Cutting planes from counting electrons and coupling spins: 10 electrons in 8 orbitals of the triplet [C]=CO

The triplet C₂H₂O (SMILES [C]=CO, with its heavy atoms numbered from the left). Bond lengths in Å: C1–C2 1.34; C2–O 1.35; C2–H4 1.10. We keep 10 electrons in 8 localized ROHF/def2-SVP orbitals of the triplet, and freeze the other 12. Filled in the mean field: 1 = sp(O), 2 = σ(C2–H4), 3 = π(C2–O), 4 = sp(C1). Half filled: 5 = π(C1–C2), 6 = p(C1). Empty: 7 = π*(C1–C2), 8 = σ*(C2–H4).

H = Σ h_pq E_pq + ½ Σ (pq|rs)(E_pq E_rs − δ_qr E_ps), where E_pq = a_p†a_q + b_p†b_q, and a and b annihilate up and down electrons. Our bounds are for this finite model, defined by these rounded integrals, with h_pq = h_qp, (pq|rs) = (qp|rs) = (rs|pq) and all others zero. Repulsion integrals under 12 were replaced by their mean field. All energies are in millihartree.
h11 = −4344, h22 = −3786, h33 = −4108, h44 = −3127, h55 = −3463, h66 = −3181, h77 = −3228, h88 = −2867, h12 = −30, h13 = 14, h14 = −7, h16 = −33, h17 = 12, h18 = 66, h23 = −10, h24 = 14, h25 = 1, h26 = 74, h27 = −16, h28 = −363, h34 = 8, h35 = 111, h36 = 1, h37 = −48, h45 = 69, h46 = 4, h47 = 30, h48 = −15, h56 = 2, h57 = 204, h58 = −1, h68 = −24, h78 = 39
(11|11) = 884, (11|22) = 285, (11|33) = 650, (11|44) = 176, (11|55) = 305, (11|66) = 218, (11|77) = 265, (11|88) = 283, (22|22) = 704, (22|33) = 316, (22|44) = 237, (22|55) = 379, (22|66) = 294, (22|77) = 374, (22|88) = 636, (33|33) = 666, (33|44) = 202, (33|55) = 346, (33|66) = 248, (33|77) = 309, (33|88) = 314, (44|44) = 608, (44|55) = 363, (44|66) = 496, (44|77) = 449, (44|88) = 243, (55|55) = 437, (55|66) = 390, (55|77) = 445, (55|88) = 374, (66|66) = 527, (66|77) = 442, (66|88) = 296, (77|77) = 498, (77|88) = 373, (88|88) = 628
(13|13) = 69, (15|15) = 12, (25|25) = 19, (26|26) = 15, (27|27) = 20, (28|28) = 150, (35|35) = 64, (37|37) = 30, (45|45) = 30, (46|46) = 74, (47|47) = 63, (56|56) = 14, (57|57) = 124, (58|58) = 13, (67|67) = 17, (68|68) = 15, (78|78) = 16
(11|16) = 41, (11|17) = −12, (11|18) = −34, (11|28) = 36, (11|35) = −134, (11|37) = 68, (11|45) = −13, (11|57) = −84, (22|12) = −19, (22|26) = 46, (22|27) = 16, (22|28) = 23, (22|35) = 47, (22|37) = −49, (22|45) = −16, (22|57) = −99, (22|68) = −37, (33|16) = 20, (33|18) = −16, (33|28) = 55, (33|35) = −113, (33|37) = 51, (33|45) = −15, (33|57) = −93, (44|16) = −15, (44|26) = −34, (44|28) = 28, (44|35) = 37, (44|45) = 20, (44|47) = −22, (44|48) = 15, (44|57) = 126, (44|68) = 48, (55|26) = −15, (55|28) = 76, (55|35) = 37, (55|37) = −22, (55|57) = −12, (66|16) = −17, (66|26) = −37, (66|28) = 34, (66|35) = 37, (66|57) = 88, (66|68) = 39, (77|16) = −12, (77|26) = −19, (77|28) = 78, (77|35) = 49, (77|37) = −24, (77|57) = 30, (77|68) = 22, (88|12) = −15, (88|26) = 39, (88|27) = 13, (88|35) = 45, (88|37) = −47, (88|45) = −15, (88|57) = −94, (88|68) = −38
(13|15) = −28, (13|17) = 17, (25|27) = −18, (25|58) = 13, (25|78) = −14, (26|28) = −17, (26|57) = −19, (27|58) = −13, (27|78) = 15, (28|35) = 17, (28|37) = −19, (28|57) = −38, (28|68) = 19, (35|37) = −39, (37|57) = 23, (45|47) = 36, (45|57) = 16, (46|48) = 16, (56|67) = 12, (57|68) = 24, (58|78) = −13

How far can a lower bound on the energy E of the lowest triplet be raised by linear inequalities that can be derived by hand, with no new matrix conditions? The variational 2-RDM (two-electron reduced density matrix) lower bound, or bootstrap, is a semidefinite program. Its unknowns are the one- and two-body moments (expectation values), and it minimizes ⟨H⟩ under conditions that the true state meets. The moments that it finds, the minimizer, need not be those of any state. They can be taken real, and averaged over spin rotations. For an open shell, averaging over rotations makes the program smaller but the bound weaker. We start with the sum rules ⟨N⟩ = 10, ⟨E_pq N⟩ = 10⟨E_pq⟩ and ⟨S²⟩ = 2, and with ⟨O†O⟩ ≥ 0 for every O that removes two electrons (the P condition), adds two (Q) or moves one (G). At each step we try several further conditions, and keep the cheapest that gains at least nine tenths as much as the best.

For orbital 1, say, n1 = E11, m1 = 2 − n1, q1 = n1 − 1, S1 is its spin, and z1, s1 and d1 project on zero, single and double occupation. A configuration lists the number of electrons in each orbital. The upper bound comes from a truncated configuration-interaction (CI) trial state, here CI in the configurations 22221100, 22212100, 22211110, 20221102, 22201120, 22202110, 22022110, 21220111, 22220011, 22120120, 21221101 and 22021120, at −21752.313. Its main configurations, with their weights rounded down, are 22221100 96.7%, 20221102 0.67%, 22201120 0.61%, 22212100 0.59%, 22211110 0.52%, 22202110 0.40%. We build several such states with the help of full CI, which is affordable here, and pick one with a small error. Full CI also guides the search, by showing how much is left to gain. Numbers are computed in floating point unless they are called proved. Proved bounds are rounded outwards. Unproved energies and gains can be off by 1 in their last digit, as we round them so that they add up. Working uses the printed numbers, an expectation value given without working uses the unrounded moments, and a 0 may be a small number rounded.

Step 1. P, Q and G give −21772.527, which leaves a gap of 20.214. We show a few of the moments, rounded, in units of 10⁻³. We mostly pick ones that differ a lot from the trial state's, or that a test below depends on.
moment | meaning | trial state | minimizer
d7 | π*(C1–C2) doubly occupied | 7 | 35
q5 | excess electrons in π(C1–C2) | 9 | 101
s5 | π(C1–C2) singly occupied | 987 | 894
q5n7 | excess electrons in π(C1–C2) times electrons in π*(C1–C2) | 2 | −28
S4·S6 | spin correlation of sp(C1) and p(C1) | 3 | 23
S4·S7 | spin correlation of sp(C1) and π*(C1–C2) | 1 | 9
E75² | a pair from π(C1–C2) to π*(C1–C2) | 0 | −83
Against the trial state, the minimizer changes the terms of H that move no electrons by +37.72. Among the others, it saves most on moving a pair from π(C1–C2) to π*(C1–C2) (−10.27), then an electron from π(C1–C2) to π*(C1–C2) (−10.26), then a pair from σ(C2–H4) to σ*(C2–H4) (−4.96).

To find the numbered tests, we scan thousands of simple inequalities at the minimizer, and pick a few that it breaks, favouring short ones with a large estimated gain.

(1) An odd number of electrons in π(C2–O) and π*(C1–C2) leaves a net spin. With Y = m3 − 2 q5 − n7 + 1 and T = S3 + S7, Y + 2Tz is odd, so its square is at least 1, and averaging over rotations gives 3Y² + 4T² ≥ 3.
⟨Y²⟩ = ⟨5 + 3 m3 − 4 q5 − n7 + 2 z3 − 4 s5 + 2 d7 − 4 m3q5 − 2 m3n7 + 4 q5n7⟩ = 5000 + 3(9) − 4(101) − 82 + 2(3) − 4(894) + 2(35) − 4(2) − 2(13) + 4(−28) = 895
⟨T²⟩ = ⟨¾ s3 + ¾ s7 + 2 S3·S7⟩ = ¾(3) + ¾(13) + 2(−1) = 10
⟨3Y² + 4T² − 3⟩ = 3(895) + 4(10) − 3000 = −275, which is impossible. The trial state gives 76. Mixing in 275/351 ≈ 78% of the trial state would repair it, so alone it can close at most that much of the gap.

(2) The spin of sp(C1) can couple to π*(C1–C2) only while that holds one electron, and S4·S7 is −¾ in a singlet and ¼ in a triplet. So S4·S7 ≤ ¼ s7.
⟨¼ s7 − S4·S7⟩ = ¼(13) − 9 = −5.75, which is impossible. The trial state gives 1.8. So alone it can close at most 5.75/7.55 ≈ 76% of the gap.

(3) While sp(C1) holds one electron, the other orbitals have spin ½ or 3/2, to make 1 in all. Then S4·S = ½(S² + S4² − (S − S4)²) is 1 or −½. So S4·S ≤ s4.
⟨S4·S⟩ = ⟨¾ s4 + S1·S4 + S2·S4 + S3·S4 + S4·S5 + S4·S6 + S4·S7 + S4·S8⟩ = ¾(70) + 0 + 5 + 0 + 7 + 23 + 9 + 3 = 99.5
⟨s4 − S4·S⟩ = 70 − 99.5 = −29.5, which is impossible. The trial state gives 2.

A condition's cost is its number of Lagrange multipliers: one for an equation or inequality, and r(r + 1)/2 for each spin block with r rows, which makes 6304 for P, Q and G. Its gain is the rise in the bound when we add it and solve again.
condition | cost | gain
(1) alone | 1 | 0.615
(2) alone | 1 | 0.504
(3) alone | 1 | 0.936
(3) for every choice of orbitals | 8 | 1.238
(2) for every choice of orbitals | 56 | 1.371
(1) for every choice of orbitals | 168 | 0.858
We keep (3) for every choice of orbitals, and the gap falls to 18.976.

Step 2.
moment | meaning | trial state | minimizer
m4 | holes in sp(C1) | 32 | 130
q5 | excess electrons in π(C1–C2) | 9 | 78
m4q6 | holes in sp(C1) times excess electrons in p(C1) | 0 | 24
q6n7 | excess electrons in p(C1) times electrons in π*(C1–C2) | −1 | 24
E75 | an electron from π(C1–C2) to π*(C1–C2) | 10 | 47

(4) An orbital that is empty or doubly occupied acts as a spin ½ (Anderson's pseudospin), which adding a pair flips. W = ¼[(n6 − 1)(n7 − 1) − (E67² + E76²)] is a product of the pseudospins of p(C1) and π*(C1–C2). It is ¼ or −¾ if neither is singly occupied, and otherwise 0. So W ≤ ¼(1 − s6).
⟨¼(1 − s6) − W⟩ = ⟨¼ + ¼ q6 − ¼ s6 − ¼ q6n7 + ½ E76²⟩ = 250 + ¼(−6) − ¼(991) − ¼(24) + ½(0) = −5.25, which is impossible. The trial state gives 0.2.

(5) An odd number of electrons in sp(O) and π*(C1–C2) leaves a net spin. With Y = m1 + 2 q5 + n7 − 1 and T = S1 − S7, Y + 2Tz is odd, so 3Y² + 4T² ≥ 3.
⟨Y²⟩ = ⟨5 − m1 − 4 q5 − n7 + 2 z1 − 4 s5 + 2 d7 + 4 m1q5 + 2 m1n7 + 4 q5n7⟩ = 5000 − 0 − 4(78) − 67 + 2(0) − 4(920) + 2(26) + 4(0) + 2(0) + 4(−23) = 901
⟨T²⟩ = ⟨¾ s1 + ¾ s7 − 2 S1·S7⟩ = ¾(0) + ¾(15) − 2(0) = 11.25
⟨3Y² + 4T² − 3⟩ = 3(901) + 4(11.25) − 3000 = −252, which is impossible. The trial state gives 81. So alone it can close at most 252/333 ≈ 76% of the gap.

(6) X = m4 − 2 q6 takes integer values, so X² ≥ X.
⟨X⟩ = ⟨m4 − 2 q6⟩ = 130 − 2(−6) = 142
⟨X²⟩ = ⟨4 + m4 + 2 z4 − 4 s6 − 4 m4q6⟩ = 4000 + 130 + 2(20) − 4(991) − 4(24) = 110
⟨½X(X − 1)⟩ = ½(110) − ½(142) = −16, which is impossible. The trial state gives 10.8. So alone it can close at most 16/26.8 ≈ 60% of the gap.

A triangle inequality says that the probabilities of an occupation pattern on three spin orbitals and of its opposite have a nonnegative sum.
condition | cost | gain
(4) alone | 1 | 0.349
(5) alone | 1 | 0.814
(6) alone | 1 | 0.201
(4), (5) and (6) | 3 | 0.962
(4) for every choice of orbitals | 56 | 0.397
(6) for every choice of orbitals | 56 | 0.201
(2) for every choice of orbitals | 56 | 0.331
(1) for every choice of orbitals | 168 | 1.121
(5) for every choice of orbitals | 336 | 1.112
all triangle inequalities | 1120 | 1.553
We keep all triangle inequalities, and the gap falls to 17.423.

Step 3.
moment | meaning | trial state | minimizer
m4 | holes in sp(C1) | 32 | 115
s5 | π(C1–C2) singly occupied | 987 | 930
z4 | sp(C1) empty | 10 | 19
S4·S6 | spin correlation of sp(C1) and p(C1) | 3 | 24
E75 | an electron from π(C1–C2) to π*(C1–C2) | 10 | 44

(7) The spin of p(C1) can couple to sp(C1) only while that holds one electron. So S4·S6 ≤ ¼ s4.
⟨¼ s4 − S4·S6⟩ = ¼(77) − 24 = −4.75, which is impossible. The trial state gives 0.3.

condition | cost | gain
(7) alone | 1 | 0.228
(7) for every choice of orbitals | 56 | 0.322
(1) for every choice of orbitals | 168 | 0.005
(5) for every choice of orbitals | 336 | 0.000
The last addition has cut the gain of (1) for every choice of orbitals from 1.121 to 0.005. We keep (7) for every choice of orbitals, and the gap falls to 17.101.

One more scan finds no promising inequality that differs much from the earlier tests, so we stop.

Erdahl's T1 condition is ⟨O†O + OO†⟩ ≥ 0 for any sum O of products of three annihilators. The three-body terms cancel. T2 is like T1, but for products of a creator followed by two annihilators. T2′ extends T2 by letting each of its two squares add its own single annihilators, on any of the same orbitals, to O.
These three additions cost 1184, and close 15% of the gap. Leaving out each addition in turn would lose 0.306, 1.544 and 0.322. For comparison, P, Q and G would leave 8.988 with all of T1 at a cost of 15792, or 5.636 with all of T2′ at a cost of 164856. On top of all of T2′, our inequalities would still gain 0.615, so it doesn't imply them all.

For the member of the multiplet with Sz = S, which S₊ annihilates, instead of the average over rotations, P, Q and G alone would cost 18200 and leave an energy gap of 7.152.

For the conditions that we kept, the Lagrange multipliers write H as a constant plus terms with nonnegative expectation values (a sum-of-squares certificate, too long to print). Rounding them and the trial state, checking in exact arithmetic and rounding the result outwards proves −21769.415 ≤ E ≤ −21752.312.
Evaluating the certificate in the trial state shows where the remaining gap is, rounded so as to add up: 1.979 in P, 3.538 in Q, 10.854 in G, 0.107 in (3) for every choice of orbitals, 0.425 in all triangle inequalities and 0.198 in (7) for every choice of orbitals. Full CI gives −21756.179, so 3.866 of the gap is the trial state's own error.